Partition function of an Ising antiferromagnet on a random cubic graph

Spins σ = ±1 on sites a to h have H = −ΣJσσ′ over 12 bonds.
J = −1: ab, ae, ah, bc, bf, cd, ce, df, dg, eg, fh, gh
Bound ln Z at kT = 1.

Bounds are rounded outwards (lower ones down, upper ones up), and the gaps between them come from the printed numbers.

As a trial state, keep only the tree ah, bf, cd, ce, df, dg, fh. Correlations multiply along it, with t = tanh(1) = 0.7616, so the other bonds' J⟨σσ⟩ are: ab via hf, t³; ae via hfdc, t⁵; bc via fd, t³; eg via cd, t³; gh via df, t³. Gibbs–Bogoliubov adds (4t³ + t⁵)/T to 8 ln 2 + 7 ln cosh(1), so ln Z ≥ 10.604. Retuning the tree's correlations gives 12.704, with df moving most, to −0.999.

If a random tree contains each bond with probability ρ, then H is the mean of tree models with couplings J/ρ, and convexity bounds ln Z from above. With the two trees
ae, ah, bc, bf, ce, dg, gh
ab, ah, cd, df, eg, fh, gh
equally likely, ln Z ≤ 8 ln 2 + 5 ln cosh(2) + 2 ln cosh(1) ≤ 13.038. Over all 384 spanning trees, ρ is the effective resistance: 7/12 on every bond. That gives 12.917.

Any n sites can hold Σρ ≤ n − 1, and within that limit the best ρ evens out |J|/ρ. The densest part is the whole graph, with Σ|J| = 12 for seven tree bonds. So ln Z ≤ 8 ln 2 + 7 ln cosh(12/7) ≤ 12.917, whatever the signs.

Splitting Z by the relative signs of some spins merges them into one, which feels the sum of their fields. Each line bounds one branch's ln Z with its own best ρ, after any constant ΣJσσ′/T among the merged spins.
a = c: field −2b − d − 2e − h; 7 ln 2 + 6 ln cosh(2) ≤ 12.8021
a = −c: field d − h; 7 ln 2 + 4 ln cosh(3/2) + 2 ln cosh(1) ≤ 9.1414
a = c = f: field −3b − 2d − 2e − 2h; 6 ln 2 + ln cosh(3) + 4 ln cosh(9/4) ≤ 12.740
a = c = −f: field −b − 2e; 6 ln 2 + ln cosh(2) + 4 ln cosh(1) ≤ 7.220
a = −c = f: field −b − 2h; 6 ln 2 + ln cosh(2) + 4 ln cosh(1) ≤ 7.220
a = −c = −f: field b + 2d; 6 ln 2 + ln cosh(2) + 4 ln cosh(1) ≤ 7.220
a = c = f = g: field −3b − 3d − 3e − 3h; 5 ln 2 + 4 ln cosh(3) ≤ 12.70305
a = c = f = −g: field −3b − d − e − h; 5 ln 2 + ln cosh(3) + 3 ln cosh(1) ≤ 7.07641
a = c = −f = g: field −b − d − 3e − h; 5 ln 2 + ln cosh(3) + 3 ln cosh(1) ≤ 7.07641
a = c = −f = −g: field −b + d − e + h; 5 ln 2 + 4 ln cosh(1) ≤ 5.20086
a = −c = f = g: field −b − d − e − 3h; 5 ln 2 + ln cosh(3) + 3 ln cosh(1) ≤ 7.07641
a = −c = f = −g: field −b + d + e − h; 5 ln 2 + 4 ln cosh(1) ≤ 5.20086
a = −c = −f = g: field b + d − e − h; 5 ln 2 + 4 ln cosh(1) ≤ 5.20086
a = −c = −f = −g: field b + 3d + e + h; 5 ln 2 + ln cosh(3) + 3 ln cosh(1) ≤ 7.07641
The table sums Z over the branches, giving each its own retuned tree for the lower bound. The spins are picked greedily for the upper bound, in an untimed search. Gaps are relative to ln Z − 8 ln 2, which by enumeration is 7.174.
spins merged | ln Z ≥ | ln Z ≤ | gap | time
ac | 12.714 | 12.828 | 1.6% | 0.06 s
acf | 12.717 | 12.752 | 0.49% | 0.03 s
acfg | 12.718 | 12.719 | 0.014% | 0.01 s

Of six rings of 4 bonds, none is frustrated. Enumeration gives the levels −12 (×2), −6 (×16), −4 (×30), −2 (×48), … and ln Z = 12.719. Bethe's choice ρ = 1 gives 10.751, which the bounds already show to be too low. At other temperatures, without branching, ln Z is bounded as follows.
T | tree ≥ | exact | reweighted ≤
4 | 5.77 | 5.94 | 6.17
2 | 7.01 | 7.36 | 7.86
1/2 | 24.69 | 24.69 | 24.71
1/4 | 48.69 | 48.69 | 48.70